The lowest Pᵉ level of four bosons on a centre of charge 16, from its neighbours in Z

Four identical spinless bosons of unit mass and charge −1 move around a fixed charge Z = 16. In the continuum and in atomic units, H = Σᵢ(pᵢ²/2 − 16/rᵢ) + Σᵢ<ⱼ 1/rᵢⱼ. The sector Pᵉ has L = 1 and even parity, with multiplets at E₁ ≤ E₂ ≤ …. Separate calculations give lower bounds on E₁ for two other values of the attracting charge Z, and for each a trial state with kinetic energy at most T, ⟨Σ1/rᵢ⟩ at least A and repulsion at most B:
Z | E₁ ≥ | T | A | B
10 | −104.7050 | 104.7036 | 22.1600 | 12.1934
18 | −357.5377 | 357.5336 | 41.0478 | 23.7935
What do these prove about E₁ at Z = 16, with no new integrals?

Bounds are rounded outwards (lower ones down, upper ones up), with square roots rounded up, and E₁/Z² and the level without repulsion down. Gaps come from the printed bounds.

E₁ is a minimum over states, so each row gives an upper bound T − 16A + B. Shrinking all lengths by s makes that s²T − s(16A − B), whose least value is −(16A − B)²/(4T).
From Z = 10: 16A − B = 342.3666, so E₁ ≤ −237.6630 as it stands, and E₁ ≤ −279.8731 at s ≈ 1.6349.
From Z = 18: 16A − B = 632.9713, so E₁ ≤ −275.4377 as it stands, and E₁ ≤ −280.1503 at s ≈ 0.8852.

Without repulsion the sector begins with 1s²2p3p at −302.2223, so E₁ ≥ −(85/72)Z² ≥ −302.2223. Gaps below are measured from −280.1503, relative to the 22.0720 between these two.

1. In lengths 1/Z, H/Z² has a unit attracting charge and a positive repulsion of strength 1/Z. So E₁/Z² can only rise as Z falls, and E₁ ≥ (8/9)² × (−357.5377) ≥ −282.4990, a gap of 11%.
2. A minimum of linear functions of Z is concave, and lies above its chords. As 16 = (1/4)·10 + (3/4)·18, E₁ ≥ (1/4)(−104.7050) + (3/4)(−357.5377) ≥ −294.3296, a gap of 64%. Even −(85/72)Z² alone would lose (85/72) × 6 × 2 = 14.2 to this chord, against the 14.2 lost here.
3. Likewise E₁/Z² is concave in 1/Z. As 1/16 = (5/32)/10 + (27/32)/18, E₁ ≥ 256[(5/32)(−1.0470500) + (27/32)(−1.1035115)] ≥ −280.2405, a gap of 0.41%.
4. By the dilation above, √(−E₁) is a maximum of the linear functions (ZA − B)/(2√T), so it's convex in Z. Then √(−E₁) ≤ (1/4) × 10.232547 + (3/4) × 18.908668, and E₁ ≥ −280.2155, a gap of 0.30%.
5. Its slope never exceeds the limit √(85/72), so Z = 10 alone gives √(−E₁) ≤ 10.232547 + 6 × 1.086534, and E₁ ≥ −280.6212, a gap of 2.1%.

Thus −280.2155 ≤ E₁ ≤ −280.1503, by step 4. Uncertified, an interpolation of separate variational energies at Z = 4, 6, 10 and 18 gives E₁ ≈ −280.1602, and step 4 with those energies as inputs gives −280.2122. So of the gap of 0.0652, about 0.0099 is in the borrowed trial state, 0.0520 in the chord and 0.0033 in the given lower bounds.